The three lowest ³S levels of Li⁺, with all forces screened at κ = 0.006

Two electrons move in continuous space around a fixed nucleus of charge 3. In atomic units,
H = p₁²/2 + p₂²/2 − 3exp(−0.006r₁)/r₁ − 3exp(−0.006r₂)/r₂ + exp(−0.006r₁₂)/r₁₂.
The ³S sector has L = 0, even parity and antisymmetry in the positions of 1 and 2. Its continuum starts at E∞, the screened 1s energy of Li²⁺. Enclose its lowest levels E₁ ≤ E₂ ≤ E₃, relative to the binding energies Bₖ = E∞ − Eₖ, taking the bound on E₄ from a homotopy.

Bounds and the final ranges are rounded outwards (lower ends down, upper ends up), but Ritz values along the path to the nearest. Gaps, shortfalls and margins come from the printed numbers, unless stated otherwise.

The start. Dropping exp(−0.006r₁₂)/r₁₂ leaves H(0), two electrons in −3exp(−0.006r)/r. Counting nodes in interval arithmetic gives −4.482026965 ≤ E∞ ≤ −4.482026964. Every other orbital lies above −1.2, and twice that exceeds E∞, so below E∞ one electron stays in 1s. Screening raises a level by between 0 and 0.018:
orbital | Coulomb | screened ≥ | Coulomb + 0.018
2s | −1.12500 | −1.10711 | −1.10700
3s | −0.50000 | −0.48225 | −0.48200
4s | −0.28125 | −0.26368 | −0.26325
5s | −0.18000 | −0.16267 | −0.16200
6s | −0.12500 | −0.10795 | −0.10700
7s | −0.09184 | −0.07510 | −0.07384
8s | −0.07031 | −0.05394 | −0.05231
9s | −0.05556 | −0.03959 | −0.03756
10s | −0.04500 | −0.02946 | −0.02700
11s | −0.03719 | −0.02211 | −0.01919
Adding E∞, the lowest ³S levels of H(0) are at least −5.5892 (1s2s), −4.9643 (1s3s), −4.7458 (1s4s), −4.6447 (1s5s), −4.5900 (1s6s), −4.5572 (1s7s), −4.5360 (1s8s), −4.5217 (1s9s), −4.5115 (1s10s) and −4.5042 (1s11s).

The homotopy. H(t) = H(0) + t exp(−0.006r₁₂)/r₁₂ increases with t, so a lower bound on a level holds for all later t. Each step picks a t at which level j is still under the known bound ρ on level j + 1, and bounds level j by Temple's inequality, Eⱼ ≥ ⟨H⟩ − σ²/(ρ − ⟨H⟩), for a function of 111 terms with variance σ². It starts from H(0)'s level 7, and rounds each bound down:
t | known | ⟨H(t)⟩ | σ² | new
0.43 | E₇ ≥ −4.536 | −4.53659 | 4.23e-7 | E₆ ≥ −4.5374
0.83 | E₆ ≥ −4.5374 | −4.53856 | 1.39e-6 | E₅ ≥ −4.5398
1 | E₅ ≥ −4.5398 | −4.55672 | 2.73e-6 | E₄ ≥ −4.5569
So the index falls from 7 to 4, and that level's Ritz value at t = 1 is −4.5567.

The lowest Ritz values along the path, in the homotopy's space of 111 terms:
t | E₁ | E₂ | E₃ | E₄ | E₅
0 | −5.5891 | −4.9643 | −4.7457 | −4.6447 | −4.5900
0.25 | −5.4527 | −4.8975 | −4.7071 | −4.6198 | −4.5729
0.5 | −5.3223 | −4.8349 | −4.6711 | −4.5969 | −4.5572
0.75 | −5.1983 | −4.7764 | −4.6379 | −4.5758 | −4.5428
1 | −5.0808 | −4.7223 | −4.6075 | −4.5567 | −4.5299

Temple and Lehmann. Take the bound on E₄ as ρ = −4.5569. No level lies between E₃ and ρ, so (H − E₃)(H + 4.5569) ≥ 0. Any ψ with ⟨H⟩ < −4.5569 and variance σ² then gives E₃ ≥ ⟨H⟩ − σ²/(−4.5569 − ⟨H⟩). Temple's bound uses the third Rayleigh–Ritz function, and Lehmann's the function that maximizes the right-hand side, among
ψ = P(Ω) exp(−3r₁ − 0.65r₂) + P(Ω − 2) exp(−4.5r₁ − 4.5r₂) − (1 ↔ 2),
where each P(n) is any polynomial of degree n in r₁, r₂, r₁₂ (absent for n < 0). The table gives the Ritz upper bound, that function's variance, the two lower bounds, and the gap from Lehmann to Ritz.
Ω | terms | Ritz | σ² | Temple | Lehmann | gap/B₃ | seconds
1 | 4 | 0.30 | 13.0 | – | – | – | 0.02
2 | 10 | −4.10 | 4.79 | – | – | – | 0.03
3 | 21 | −4.597 | 0.0438 | −5.7 | −4.659 | 0.49 | 0.1
4 | 38 | −4.6067 | 0.00568 | −4.73 | −4.6088 | 0.017 | 0.2
5 | 63 | −4.60751 | 4.42e-4 | −4.6163 | −4.60766 | 0.0012 | 0.5
6 | 97 | −4.607546 | 2.37e-5 | −4.60802 | −4.607565 | 1.5e-4 | 1
7 | 142 | −4.6075482 | 1.17e-6 | −4.607572 | −4.6075506 | 1.9e-5 | 2
8 | 199 | −4.60754824 | 8.70e-8 | −4.6075500 | −4.60754853 | 2.3e-6 | 5
Up to Ω = 2 the Ritz value exceeds −4.5569, so no lower bound is given. At Ω = 3, by the unrounded values, Lehmann gives up about 0.0021 in ⟨H⟩ to cut σ² from 0.0438 to 0.00243. Interval arithmetic certifies −4.60754853 ≤ E₃ ≤ −4.60754824, and the upper bound gives the scale B₃ ≈ 0.1255.

A certificate of 10 terms:
ψ = (1 − 2.3r₂ − 0.11r₁₂ + 0.81r₂² + 0.016r₁r₂ − 0.018r₁r₁₂ + 0.027r₁₂² + 0.00053r₁r₂r₁₂ − 0.0018r₁₂³ − 0.011r₂⁴) exp(−3r₁ − 0.65r₂) − (1 ↔ 2)
has ⟨H⟩ ≈ −4.60477 and σ² ≈ 5.88e-4. Subtracting 5.88e-4/0.04787 gives E₃ ≥ −4.6171, which is 0.076 B₃ short of the upper bound. Refitting without each term in turn, with unrounded coefficients, multiplies the shortfall by 11, 11, 3.1, 11, 1.1, 1.1, 2.0, 1.0, 1.4, 13.

What mattered for E₃. With the space at Ω = 6 restricted in one way at a time, the unrounded bounds lie this far from the unrounded Ritz value at Ω = 8, in units of B₃:
restriction | terms | Ritz above | Lehmann below
full space | 97 | 1.1e-5 | 1.3e-4
without exp(−4.5r₁ − 4.5r₂) | 84 | 1.9e-5 | 8.7e-4
no r₁₂ in P | 34 | 9.1e-4 | 0.058
even powers of r₁₂ in P | 58 | 1.2e-4 | 0.031
P linear in r₁₂ | 59 | 2.1e-5 | 0.0044
P quadratic in r₁₂ | 76 | 1.1e-5 | 3.6e-4

Level 2. The lower bound on E₃, rounded down, now serves as ρ = −4.608, with
ψ = P(Ω) exp(−3r₁ − 0.87r₂) + P(Ω − 2) exp(−4.5r₁ − 4.5r₂) − (1 ↔ 2).
Ω | terms | Ritz | σ² | Temple | Lehmann | gap/B₂ | seconds
1 | 4 | −4.20 | 5.22 | – | – | – | 0.01
2 | 10 | −4.712 | 0.0344 | −5.05 | −4.760 | 0.20 | 0.03
3 | 21 | −4.7218 | 0.00333 | −4.752 | −4.7235 | 0.0071 | 0.07
4 | 38 | −4.72230 | 2.80e-4 | −4.7248 | −4.72246 | 6.7e-4 | 0.2
5 | 63 | −4.7223146 | 8.31e-6 | −4.722388 | −4.722337 | 9.3e-5 | 0.4
6 | 97 | −4.7223149 | 1.93e-6 | −4.722332 | −4.7223195 | 1.9e-5 | 0.9
7 | 142 | −4.72231497 | 2.06e-7 | −4.7223168 | −4.72231548 | 2.1e-6 | 2
Up to Ω = 1 the Ritz value exceeds −4.608, so no lower bound is given. At Ω = 2, by the unrounded values, Lehmann gives up about 0.0029 in ⟨H⟩ to cut σ² from 0.0344 to 0.00507. So −4.72231548 ≤ E₂ ≤ −4.72231497, and the upper bound gives the scale B₂ ≈ 0.2403.

A certificate of 9 terms:
ψ = (1 − 2.3r₂ − 0.2r₁₂ + 0.23r₂² + 0.049r₁r₂ − 0.051r₁r₁₂ + 0.035r₁₂² + 0.16r₂³) exp(−3r₁ − 0.87r₂) + (0.89r₂r₁₂) exp(−4.5r₁ − 4.5r₂) − (1 ↔ 2)
has ⟨H⟩ ≈ −4.72116 and σ² ≈ 5.48e-4. Subtracting 5.48e-4/0.11316 gives E₂ ≥ −4.7261, which is 0.016 B₂ short of the upper bound. Refitted without each term in turn, the shortfall grows by factors of 3.8, 5.5, 5.9, 1.2, 1.3, 1.3, 3.8, 10, 1.8.

Uncertified moments of three trial functions for E₂, where a cusp is the mean logarithmic slope of ψ at contact:
function | Ritz, Ω = 2 | Lehmann, Ω = 2 | Ritz, Ω = 7
⟨r₁⟩ = ⟨r₂⟩ | 2.814 | 2.731 | 3.236
⟨r₁₂⟩ | 5.165 | 5.002 | 6.002
⟨1/r₁₂⟩ | 0.2541 | 0.2724 | 0.2135
cusp in r₁ (Kato's value: −3) | −3.032 | −3.002 | −3.000

Level 1. The lower bound on E₂, rounded down, now serves as ρ = −4.723, with
ψ = P(Ω) exp(−3r₁ − 1.7r₂) + P(Ω − 2) exp(−4.5r₁ − 4.5r₂) − (1 ↔ 2).
Ω | terms | Ritz | σ² | Temple | Lehmann | gap/B₁ | seconds
0 | 1 | −4.14 | 12.1 | – | – | – | 0.01
1 | 4 | −5.01 | 0.561 | −7.0 | −5.44 | 0.72 | 0.01
2 | 10 | −5.074 | 0.0688 | −5.28 | −5.093 | 0.032 | 0.03
3 | 21 | −5.08040 | 0.00892 | −5.106 | −5.08126 | 0.0014 | 0.08
4 | 38 | −5.080820 | 5.77e-4 | −5.0825 | −5.080861 | 6.8e-5 | 0.2
6 | 97 | −5.08084203 | 1.50e-6 | −5.0808463 | −5.08084238 | 5.8e-7 | 1
Up to Ω = 0 the Ritz value exceeds −4.723, so no lower bound is given. At Ω = 2, by the unrounded values, Lehmann gives up about 0.0083 in ⟨H⟩ to cut σ² from 0.0688 to 0.00893. So −5.08084238 ≤ E₁ ≤ −5.08084203, and the upper bound gives the scale B₁ ≈ 0.5988.

A certificate of 8 terms:
ψ = (r₁₂ + 15r₂² − 1.6r₂³ + 1.9r₂²r₁₂ − 0.8r₂r₁₂² + 1.2r₂⁴ − 0.73r₁r₂³ + 0.73r₁r₂²r₁₂) exp(−3r₁ − 1.7r₂) − (1 ↔ 2)
has ⟨H⟩ ≈ −5.08025 and σ² ≈ 8.81e-4. Subtracting 8.81e-4/0.35725 gives E₁ ≥ −5.0828, which is 0.0033 B₁ short of the upper bound. Refitted without each term in turn, the shortfall grows by factors of 2.5, 69, 1.6, 2.9, 2.4, 4.6, 2.6, 2.6.

Where the slack in E₁ is. By quadrature, each range of the larger distance holds these shares of the Ritz function's probability and variance:
max(r₁, r₂) | probability at Ω = 4 | σ² at Ω = 2 | σ² at Ω = 4
below 0.2 | < 0.1% | 7.5% | 30.5%
0.2 to 0.7 | 0.3% | 38.9% | 35.2%
0.7 to 3 | 73.0% | 44.5% | 20.8%
3 to 6 | 26.4% | 9.0% | 11.1%
above 6 | 0.3% | 0.1% | 2.4%

What the starting level buys:
start at t = 0 | steps in t | E₄ ≥ | margin over E₃'s upper bound, in B₃
E₄ ≥ −4.6447 | none | −4.6447 | too low
E₅ ≥ −4.59 | 0.565 | −4.5927 | 0.12
E₆ ≥ −4.5572 | 0.485, 0.945 | −4.5623 | 0.36
E₇ ≥ −4.536 | 0.43, 0.83, 1 | −4.5569 | 0.40
E₈ ≥ −4.5217 | 0.385, 0.745, 1, 1 | −4.5569 | 0.40
E₉ ≥ −4.5115 | 0.355, 0.68, 0.985, 1, 1 | −4.5569 | 0.40
E₁₀ ≥ −4.5042 | 0.325, 0.62, 0.9, 1, 1, 1 | −4.5569 | 0.40

What follows. One unit of energy is about 27.211 eV, and the approximate values come from the lower ends. The last 2 columns show how far each lower bound falls short of the best upper one, divided by that level's scale.
k | Bₖ | ≈ Bₖ in eV | H(0) | Lehmann
1 | 0.59881506 to 0.59881542 | 16.3 | 0.85 | 5.8e-7
2 | 0.24028800 to 0.24028852 | 6.54 | 1.0 | 2.1e-6
3 | 0.12552127 to 0.12552157 | 3.42 | 1.1 | 2.3e-6
The fourth ³S level is bound by at most 0.075.